The best shape of cluster for the t–J model on the star lattice at n = 1/3

Spin-½ electrons move on an infinite two-dimensional lattice with sites A, B, C, D, E and F in each cell, and the operators c are projected so that no site is doubly occupied. Each cell's bonds, with the far end's cell offset in brackets, are of two types:
  α (in triangles): A–B, A–C, B–C, D–E, D–F, E–F, with t = 1, J = 1
  β (between triangles): A–D, E–B(1,0), F–C(0,1), with t = 1.5, J = 2.25
Each site has three bonds.

  H = Σ_bonds [−t T_ij + J(S_i·S_j − (1/4) n_i n_j)],

with T_ij = Σ_σ (c†_iσ c_jσ + h.c.), n_i = n_i↑ + n_i↓ and S_i the spin at i. There are n = 1/3 electrons per site, or 2 per cell, and e is the ground-state energy per site.

Which of these clusters of eight sites gives the highest lower bound on e? Sites are named by position, so B10 is site B of cell (1,0).
  (a) A01 C01 D01 E01 D10 F10 B11 C11
  (b) A01 D01 E01 A10 D10 F10 B11 C11
  (c) A01 B01 C01 D01 E01 F10 B11 C11
  (d) A01 C01 D01 E01 F10 A11 B11 C11
  (e) A01 C01 D01 E01 F01 F10 B11 C11
  (f) A00 D00 E00 F00 A01 C01 D01 B10
  (g) A00 B00 C00 D00 E00 A10 B10 C10
  (h) A01 D01 E01 F01 F10 A11 B11 C11
  (i) A00 B00 C00 D00 E00 F00 C01 B10

Bounds are rounded outwards (lower ones down, upper ones up). Gaps come from the printed numbers.

Averaging a ground state over the lattice's symmetries keeps its energy and gives equivalent terms equal means. All sites are equivalent. So if a cluster operator h has the same total coefficient, for each type of term, as one cell of H − μ Σ n_i, then 6e − 2μ = ⟨h⟩, which is at least the lowest level λ of h over all sectors of particle number and Sᶻ. Each bound has its own best μ, and a cluster's means refer to a mixture of the lowest states of h with the right density. A cell has six α bonds and three β bonds, so with the sites numbered as listed, equal weights are:
cluster | bonds | shape | weight of a bond (α, β) | of a site
(a) | α 12 34 56 78, β 13 47 68 | path | 3/2, 1 | 3/4
(b) | α 23 56 78, β 12 37 45 68 | path | 2, 3/4 | 3/4
(c) | α 12 13 23 45 78, β 14 57 68 | triangle, five dangling sites | 6/5, 1 | 3/4
(d) | α 12 34 67 68 78, β 13 47 58 | triangle, five dangling sites | 6/5, 1 | 3/4
(e) | α 12 34 35 45 78, β 13 47 68 | triangle, five dangling sites | 6/5, 1 | 3/4
(f) | α 23 24 34 56, β 12 38 46 57 | triangle, five dangling sites | 3/2, 3/4 | 3/4
(g) | α 12 13 23 45 67 68 78, β 14 57 | two triangles | 6/7, 3/2 | 3/4
(h) | α 23 24 34 67 68 78, β 12 37 58 | two triangles, two dangling sites | 1, 1 | 3/4
(i) | α 12 13 23 45 46 56, β 14 58 67 | two triangles, two dangling sites | 1, 1 | 3/4

Upper bounds come from trial states. Uncorrelated sites, filled at random, have energy −17/288. A Fermi sea with one fixed spin direction on each site (a net spin of 0.17 per site) gives e ≤ −0.8344. Separate strips holding 8/9 of the bonds, in matrix-product states of bond dimension 120, give e ≤ −0.9091. A gap is the distance from a lower bound to −0.9091, relative to the energy −17/288 + 0.9091 ≈ 0.8501 gained over the uncorrelated sites.

Each bound is at its best μ. N lists the particle numbers in one optimal mixture, with uncertified probabilities.
cluster | equal weights | optimized weights | gap | N | seconds
(a) | −1.1073 | −1.0648 | 18% | 2 (0.33), 3 (0.67) | 0.6
(b) | −1.1587 | −1.0658 | 18% | 2 (0.33), 3 (0.67) | 0.6
(c) | −1.0911 | −1.0515 | 17% | 2 (0.33), 3 (0.67) | 1
(d) | −1.1115 | −1.0432 | 16% | 2 (0.33), 3 (0.67) | 1
(e) | −1.1085 | −1.0383 | 15% | 2 (0.33), 3 (0.67) | 1
(f) | −1.1540 | −1.0302 | 14% | 2 (0.35), 3 (0.64), 4 (0.01) | 0.9
(g) | −1.1520 | −1.0409 | 16% | 2 (0.35), 3 (0.64), 4 (0.01) | 0.6
(h) | −1.0877 | −1.0222 | 13% | 2 (0.36), 3 (0.62), 4 (0.02) | 0.6
(i) | −1.0855 | −1.0147 | 12% | 2 (0.35), 3 (0.63), 4 (0.02) | 0.8

Cluster (i) is best either way. Reweighting helps (f) most, by 0.1238.

The weights of (b), at μ = −2.56, round to
  h = −3.38(T_23 + T_56)/2 − 2.62 T_78 − 0.97(T_12 + T_45)/2 − 3.53(T_37 + T_68)/2 + 3.64(S_2·S_3 + S_5·S_6)/2 + 2.36 S_7·S_8 + 2.26(S_1·S_2 + S_4·S_5)/2 + 4.49(S_3·S_7 + S_6·S_8)/2 − 0.9(n_2 n_3 + n_5 n_6)/2 − 0.6 n_7 n_8 − 0.05(n_1 n_2 + n_4 n_5)/2 − 1.6375(n_3 n_7 + n_6 n_8)/2 + 0.64(n_1 + n_4)/2 + 3.2(n_2 + n_5)/2 + 5.13(n_3 + n_6)/2 + 6.39(n_7 + n_8)/2.
With 0, 1, 2, … electrons the lowest levels are about 0.00, −0.86, −1.272, −1.276, −1.21, −0.75, 0.65, 2.88, 6.25. The proved minimum gives e ≥ [−1.2757 − 2.56 × 2]/6 ≥ −1.0660. A separate certificate, not shown, has less rounded coefficients, and its own minimum over all particle numbers gives −1.0658.

The weights of (h), at μ = −2.11, round to
  h = −4.36(T_23 + T_78)/2 + 0.34(T_24 + T_68)/2 − 1.98(T_34 + T_67)/2 − 1.74(T_12 + T_58)/2 − 2.76 T_37 + 5.64(S_2·S_3 + S_7·S_8)/2 − 1.47(S_2·S_4 + S_6·S_8)/2 + 1.83(S_3·S_4 + S_6·S_7)/2 + 3.2(S_1·S_2 + S_5·S_8)/2 + 3.55 S_3·S_7 − 1.69(n_2 n_3 + n_7 n_8)/2 + 0.52(n_2 n_4 + n_6 n_8)/2 − 0.33(n_3 n_4 + n_6 n_7)/2 − 0.55(n_1 n_2 + n_5 n_8)/2 − 1.1375 n_3 n_7 + 1.04(n_1 + n_5)/2 + 3.56(n_2 + n_8)/2 + 8.16(n_3 + n_7)/2 − 0.1(n_4 + n_6)/2.
The levels are about 0.00, −1.19, −1.912, −1.914, −1.913, −1.77, −1.45, −0.12, 2.98. The proved minimum gives e ≥ [−1.9136 − 2.11 × 2]/6 ≥ −1.0223. A separate certificate with less rounded coefficients gives −1.0222.

For (i), at μ = −2.04, h is the sum over rows of the coefficient times the average of the operators.
operators | equal share | mean at equal shares (uncertified) | optimized coefficient, rounded
T_ij on α bonds, total −6:
  T_12, T_13 | 1/3 | 0.58 | −2.4
  T_23 | 1/6 | 0.49 | 0.34
  T_45, T_46 | 1/3 | 0.57 | −3.69
  T_56 | 1/6 | 0.59 | −0.25
T_ij on β bonds, total −4.5:
  T_14 | 1/3 | 0.50 | −2.61
  T_58, T_67 | 2/3 | 0.51 | −1.89
S_i·S_j on α bonds, total 6:
  S_1·S_2, S_1·S_3 | 1/3 | −0.02 | 3.69
  S_2·S_3 | 1/6 | −0.01 | −0.64
  S_4·S_5, S_4·S_6 | 1/3 | −0.08 | 3.82
  S_5·S_6 | 1/6 | −0.10 | −0.87
n_i n_j on α bonds, total −1.5:
  n_1 n_2, n_1 n_3 | 1/3 | 0.04 | −0.71
  n_2 n_3 | 1/6 | 0.01 | 0.07
  n_4 n_5, n_4 n_6 | 1/3 | 0.14 | −0.99
  n_5 n_6 | 1/6 | 0.13 | 0.13
S_i·S_j on β bonds, total 6.75:
  S_1·S_4 | 1/3 | −0.08 | 3.72
  S_5·S_8, S_6·S_7 | 2/3 | −0.03 | 3.03
n_i n_j on β bonds, total −1.6875:
  n_1 n_4 | 1/3 | 0.16 | −0.9875
  n_5 n_8, n_6 n_7 | 2/3 | 0.03 | −0.7
n_i, total 12.24:
  n_1 | 1/8 | 0.44 | 3.53
  n_2, n_3 | 1/4 | 0.26 | 0.68
  n_4 | 1/8 | 0.45 | 4.15
  n_5, n_6 | 1/4 | 0.43 | 3
  n_7, n_8 | 1/4 | 0.20 | 0.88
The levels are about 0.00, −1.28, −2.007, −2.009, −2.015, −1.96, −1.41, −0.48, 2.70. The proved minimum gives e ≥ [−2.0148 − 2.04 × 2]/6 = −1.0158. A separate certificate with less rounded coefficients gives −1.0147. Equal weights let ⟨n_4⟩ exceed ⟨n_7⟩ by 0.25, and the optimum brings both to about 0.33.

The gap 0.1056 of (i) splits among the terms of H by the difference of their uncertified means:
term | coefficient per site | mean in the bound | in the best trial state | part of the gap
T_ij on α bonds | −1 | 0.526 | 0.427 | 0.099
T_ij on β bonds | −0.75 | 0.491 | 0.485 | 0.005
S_i·S_j on α bonds | 1 | −0.037 | −0.039 | −0.002
n_i n_j on α bonds | −0.25 | 0.061 | 0.076 | −0.004
S_i·S_j on β bonds | 1.125 | −0.043 | −0.037 | 0.007
n_i n_j on β bonds | −9/32 | 0.072 | 0.068 | 0.001

Two shapes can share H, each adding its own λ. Pairing (i) with (a), (b), (c), (d), (e), (f), (g) or (h) gains nothing at this precision.

Result: −1.0147 ≤ e ≤ −0.9091, a gap of 12%. The lower bound comes from the separate certificate for cluster (i). The best mean-field energy found, −0.8344, is too high by 0.0747 to 0.1803.

With J tripled, the optimized bounds become (a) −1.5068, (b) −1.5068, (c) −1.4512, (d) −1.4419, (e) −1.4419, (f) −1.4392, (g) −1.4476, (h) −1.4313 and (i) −1.4247, so the lead is unchanged.